Frustrating spins 1/2 on a triangulated polyhedron with 10 vertices

All 10 sites have spin s = 1/2. H = Σ J Sᵢ·Sⱼ over 24 bonds:
J = 3 on 2–6, 3–4, 4–10, 6–7
J = 2 on 1–5, 2–5, 2–8, 3–5, 3–8, 5–7, 5–10, 7–8, 8–9, 8–10
J = x on 1–2, 1–3, 2–3, 4–5, 4–8, 5–6, 6–8, 7–9, 7–10, 9–10
As x rises from 0, bound the first point x* at which the ground state's total spin changes.

Bounds are rounded outwards (lower ones down, upper ones up), and the intercepts and slopes of the states' lines are rounded up. Percentages come from the printed bounds.

Write H = A + xB. For x ≤ 0, Lieb–Mattis applies to the sublattices {1,2,3,7,9,10} and {4,5,6,8}, of spins 6×1/2 = 3 and 4×1/2 = 2, so S = 1. Let E be the lowest energy with S = 1, and F that of the other 5 sectors. Certified diagonalization (<0.1 s) gives, at x = 0:
S | multiplets | energy ≥ | slope ⟨B⟩ ≤
0 | 42 | −11.737 | 1.144
1 | 90 | −12.290 | 1.871
2 | 75 | −9.633 | 1.934
3 | 35 | −5.517 | 1.995
4 | 9 | 0.342 | 2.205
The one sector left out has energy ≥ 7.999.

Split B into solvable pieces, with S(…) summing spins:
  S(4,6)·S(5,8) ≥ −1×(1 + 1) = −2
  0.5 S(1,2,3)² ≥ 0.5×(1/2)×(3/2) = 0.375; likewise S(7,9,10)²
Subtract the squares' s(s+1) terms, 3×0.75 = 2.25. So B ≥ −2 + 2×0.375 − 2.25 = −3.5. By Weyl, F ≥ −11.737 − 3.5x while E's state at x = 0 gives E ≤ −12.289 + 1.871x, so x* ≥ 0.552/5.371 ≥ 0.102.

E and F are concave, so they lie above their chords and below their states' lines ⟨A⟩ + x⟨B⟩. The spin holds while one of E's lines is under F's chords, and has changed once one of F's lines is under E's chords. A coarse scan first finds the spin changed at x = 1, so start there.
x = 1: E ≥ −10.742 with line −11.84 + 1.1x, and F ≥ −10.841 (S = 0) with line −11.445 + 0.605x.
  −12.289 + 1.871x minus F's chord is −0.552 at 0 and 0.423 at 1, so x* ≥ 1×0.552/0.975 ≥ 0.56.
  −11.445 + 0.605x minus E's chord is 0.845 at 0 and −0.098 at 1, so x* ≤ 1×0.845/0.943 ≤ 0.90.
x = 0.7: E ≥ −11.121 with line −12.11 + 1.415x, and F ≥ −11.052 (S = 0) with line −11.609 + 0.798x.
  [0, 0.7] is safe: at worst, at 0.7, −11.119 < −11.052.
  −12.11 + 1.415x minus F's chord is −0.0675 at 0.7 and 0.146 at 1, so x* ≥ 0.7 + 0.3×0.0675/0.2135 ≥ 0.794.
  −11.445 + 0.605x minus E's chord is 0.0995 at 0.7 and −0.098 at 1, so x* ≤ 0.7 + 0.3×0.0995/0.1975 ≤ 0.852.
x = 0.88: E ≥ −10.882 with line −11.969 + 1.236x, and F ≥ −10.918 (S = 0) with line −11.522 + 0.687x.
  −11.969 + 1.236x minus F's chord is −0.0518 at 0.7 and 0.03668 at 0.88, so x* ≥ 0.7 + 0.18×0.0518/0.08848 ≥ 0.805.
  −11.522 + 0.687x minus E's chord is 0.0799 at 0.7 and −0.03544 at 0.88, so x* ≤ 0.7 + 0.18×0.0799/0.11534 ≤ 0.825.
x = 0.82: E ≥ −10.958 with line −12.0227 + 1.2986x, and F ≥ −10.9603 (S = 0) with line −11.5547 + 0.725x.
  −12.0227 + 1.2986x minus F's chord is −0.06168 at 0.7 and 0.002452 at 0.82, so x* ≥ 0.7 + 0.12×0.06168/0.064132 ≥ 0.8154.
  −11.5547 + 0.725x minus E's chord is 0.0738 at 0.7 and −0.0022 at 0.82, so x* ≤ 0.7 + 0.12×0.0738/0.076 ≤ 0.8166.

So 0.8154 ≤ x* ≤ 0.8166. The width is 0.15% of the lower end, and Weyl's bound reached 13% of that end. To first order in x, S = 0 would cross at (−11.737 + 12.29)/(1.871 − 1.144) ≈ 0.761. Classical spins start to cant near 0.692. Further diagonalization finds a ground state with S = 0 at x = 0.819, 1, 2, 3 and 4; S = 1 at x = 6, 10 and 20.